Moment hierarchy for the spin-1/2 Heisenberg model on the triangle-decorated CdSO₄ net, J = (1, 1, 1, 1)

Spins 1/2 sit on the infinite CdSO₄ net with an extra site joined to both ends of every bond. Its 3D cell has six sites (A1, A2, B1, B2, C1, C2), and A1(1,0,0) is A1 shifted by (1,0,0) cells. Each cell's twelve bonds form four symmetry classes:
class 1, J₁ = 1: A1–A1(1,0,0), A2–A2(0,1,0) (original bonds, making chains)
class 2, J₂ = 1: A1–B1, A1–B1(−1,0,0), A2–B2, A2–B2(0,1,0) (making chains)
class 3, J₃ = 1: A1–A2, A1–A2(0,0,−1) (original bonds, making chains)
class 4, J₄ = 1: A1–C1, A1–C2, A2–C1, A2–C2(0,0,1) (making chains)
H = Σ J Sᵢ·Sⱼ counts each bond once, with ħ = 1. Bound the ground-state energy per site, e.

Bounds and proved ranges are rounded outwards (lower ends down, upper ends up), and a tiny safety margin can shift even round values. Gaps and percentages come from the printed numbers.

Let c₁, c₂, c₃, c₄ be the means of ⟨S·S⟩ over each class. Then e = (1/3)c₁ + (2/3)c₂ + (1/3)c₃ + (2/3)c₄. Adding angular momenta shows c₁ + 2c₂ ≥ −3/4 on a triangle (A1, B1, A1(1,0,0)) and c₃ + 2c₄ ≥ −3/4 on a triangle (A1, A2, C1). Multiplying by 1/3 and 1/3 and summing gives e ≥ −0.5000.

Any state bounds e from above. These repeat a unit along the given cell vectors, perhaps with commuting or disjoint gates on top, so that interval arithmetic can evaluate them on the infinite lattice.
optimized unit | repeated by | e ≤
twelve unentangled spins | (1,1,0) (1,−1,0) (0,0,1) | −0.25 + 10⁻⁶
twelve spins with 24 commuting gates exp(−iθSᶻSᶻ), one a bond, in local axes | (1,1,0) (1,−1,0) (0,0,1) | −0.3699
one 12-site cluster | (1,1,0) (1,0,−1) (1,−1,0) | −0.3732
one 12-site cluster joined by three 4-site gates | (1,1,0) (1,0,−1) (1,−1,0) | −0.3979

The matrix ⟨P†Q⟩ over any list of operators is positive semidefinite in every state. A ground state averaged over symmetries keeps its energy, so entries can be equated under translations and 16 point operations, and many vanish or coincide by spin symmetries and time reversal. Optimizing over the remaining entries, or moments, is a semidefinite program, whose dual certificate is verified in interval arithmetic. Lists are centred on A1, B1 and C1, with 1 included, and reach is the sum of an operator's sites' distances from the centre, in bonds. For example, with A1, A1(1,0,0), B1 as sites 0 to 2, the matrix's real part, summed over components, includes
P \ Q | S₀ | S₁ | S₂ | iS₀×S₁ | iS₀×S₂
S₀ | 3/4 | c₁ | c₂ | −c₁ | −c₂
S₁ | c₁ | 3/4 | c₂ | c₁ | 0
S₂ | c₂ | c₂ | 3/4 | 0 | c₂
iS₀×S₁ | −c₁ | c₁ | 0 | 3/8 − (1/2)c₁ | (1/2)c₂
iS₀×S₂ | −c₂ | 0 | c₂ | (1/2)c₂ | 3/8 − (1/2)c₂

rung | operators added (how many at each centre) | moments | e ≥ | relative gap to −0.3979 | uncertified c₁, c₂, c₃, c₄ | seconds
1 | Sᵢ to reach 1 (9+3+3) | 14 | −0.7501 | 89% | −0.37, −0.38, −0.37, −0.38 | <0.1
2 | Sᵢ to reach 2 (33+15+15) | 78 | −0.7501 | 89% | −0.37, −0.38, −0.37, −0.38 | <0.1
3 | Sᵢ·Sⱼ on bonds to reach 3 (36+15+15) | 180 | −0.5001 | 26% | −0.18, −0.29, −0.18, −0.29 | <0.1
4 | Sᵢ×Sⱼ on bonds to reach 3 (36+15+15) | 384 | −0.4673 | 17% | −0.07, −0.32, −0.07, −0.32 | 0.2
5 | rank-2 SᵢSⱼ on bonds to reach 3 (36+15+15) | 384 | −0.4673 | 17% | −0.07, −0.32, −0.07, −0.32 | 0.2
6 | products of spins two steps apart to reach 2 (144+36+36) | 1263 | −0.4423 | 11% | −0.07, −0.29, −0.07, −0.29 | 2
7 | three-spin products to reach 3 (208+52+52) | 1263 | −0.4253 | 6.9% | −0.05, −0.29, −0.05, −0.29 | 4
8 | Sᵢ·Sⱼ on bonds to reach 6 (156+77+79); Sᵢ×Sⱼ on bonds to reach 4 (48+21+21); rank-2 SᵢSⱼ on bonds to reach 4 (48+21+21); products of spins two steps apart to reach 3 (216+72+72) | 4020 | −0.4215 | 5.9% | −0.05, −0.29, −0.05, −0.29 | 39
Rank 2 is the symmetric traceless part of the tensor product, and pairs two steps apart get all three products. Three-spin products live on connected triples, as Sᵢ(Sⱼ·Sₖ) and Sᵢ·(Sⱼ×Sₖ). The levels of a six-arm star require 2c₂ + 2c₃ + 2c₄ ≥ −2, but rungs 1 and 2 have −2.26 and −2.26. Rung 3 has −1.52.

Starting from rung 7's −0.4253, each group of operators is either dropped or extended by one shell, and the extensions' gains were used to choose rung 8:
operators | e ≥ if dropped | next reach (how many) | moments | e ≥ if extended
Sᵢ | −0.4272 | 3 (99+51+51) | 2746 | −0.4252
Sᵢ·Sⱼ on bonds | −0.4253 | 4 (48+21+21) | 1418 | −0.4246
Sᵢ×Sⱼ on bonds | −0.4264 | 4 (48+21+21) | 1567 | −0.4252
rank-2 SᵢSⱼ on bonds | −0.4253 | 4 (48+21+21) | 1722 | −0.4253
products of spins two steps apart | −0.4286 | 3 (216+72+72) | 2181 | −0.4224
three-spin products | −0.4423 | not run | – | –
Dropping three-spin products costs most, 0.017 or 62% of that rung's gap. Of the extensions that were run, that of products of spins two steps apart gains most, 0.0029 or 11% of that rung's gap. Adding Sᵢ·Sⱼ on bonds gained 0.25 at first, but none of that is lost by dropping them now.

Rung 8 raises the −0.5000 worked out above to −0.4215, with a separate certificate that isn't printed. So −0.4215 ≤ e ≤ −0.3979, which is 0.1479 to 0.1715 below the unentangled state's −0.25. Diagonalizing 18 sites with periods (2,1,0) (1,−1,0) (0,1,1) gives an uncertified −0.4087. Minimizing and maximizing a mean under rung 7 and e ≤ −0.3979 bounds it too.
symmetry-averaged mean | rung 8, uncertified | best trial state | proved range
c₁ | −0.046 | 0.070 | −0.295 to 0.172
c₂ | −0.293 | −0.334 | −0.414 to −0.135
c₃ | −0.046 | 0.073 | not run
c₄ | −0.293 | −0.334 | −0.414 to −0.135
S·S on A1–B2 (2 steps) | 0.004 | not run | −0.222 to 0.221
S·S on A1–C1(1,0,0) (2 steps) | 0.004 | not run | −0.222 to 0.221
S·S on A1–A1(0,1,0) (3 steps) | −0.024 | not run | ≥ −0.439
S·S on A1–C1(0,1,0) (3 steps) | −0.042 | not run | not run
S·S on A1–B1(0,1,0) (4 steps) | 0.001 | not run | not run

At other values of J₃, rung 7 and a state with commuting gates, its repeating unit and angles chosen afresh for each row, give these bounds, beside the rung's uncertified means:
J₃ | e ≥ | e ≤ | relative gap | c₁ | c₂ | c₃ | c₄ | S·S on A1–B2
0.25 | −0.4422 | −0.4010 | 10% | −0.05 | −0.27 | 0.14 | −0.39 | −0.12
0.5 | −0.4317 | −0.3897 | 11% | −0.05 | −0.28 | 0.11 | −0.37 | −0.10
0.75 | −0.4252 | −0.3664 | 16% | −0.05 | −0.29 | 0.04 | −0.34 | −0.06
1.25 | −0.4340 | −0.3640 | 19% | −0.06 | −0.29 | −0.16 | −0.24 | 0.07
1.5 | −0.4504 | −0.3765 | 20% | −0.06 | −0.28 | −0.23 | −0.19 | 0.10
2 | −0.4967 | −0.4198 | 18% | −0.06 | −0.26 | −0.32 | −0.14 | 0.13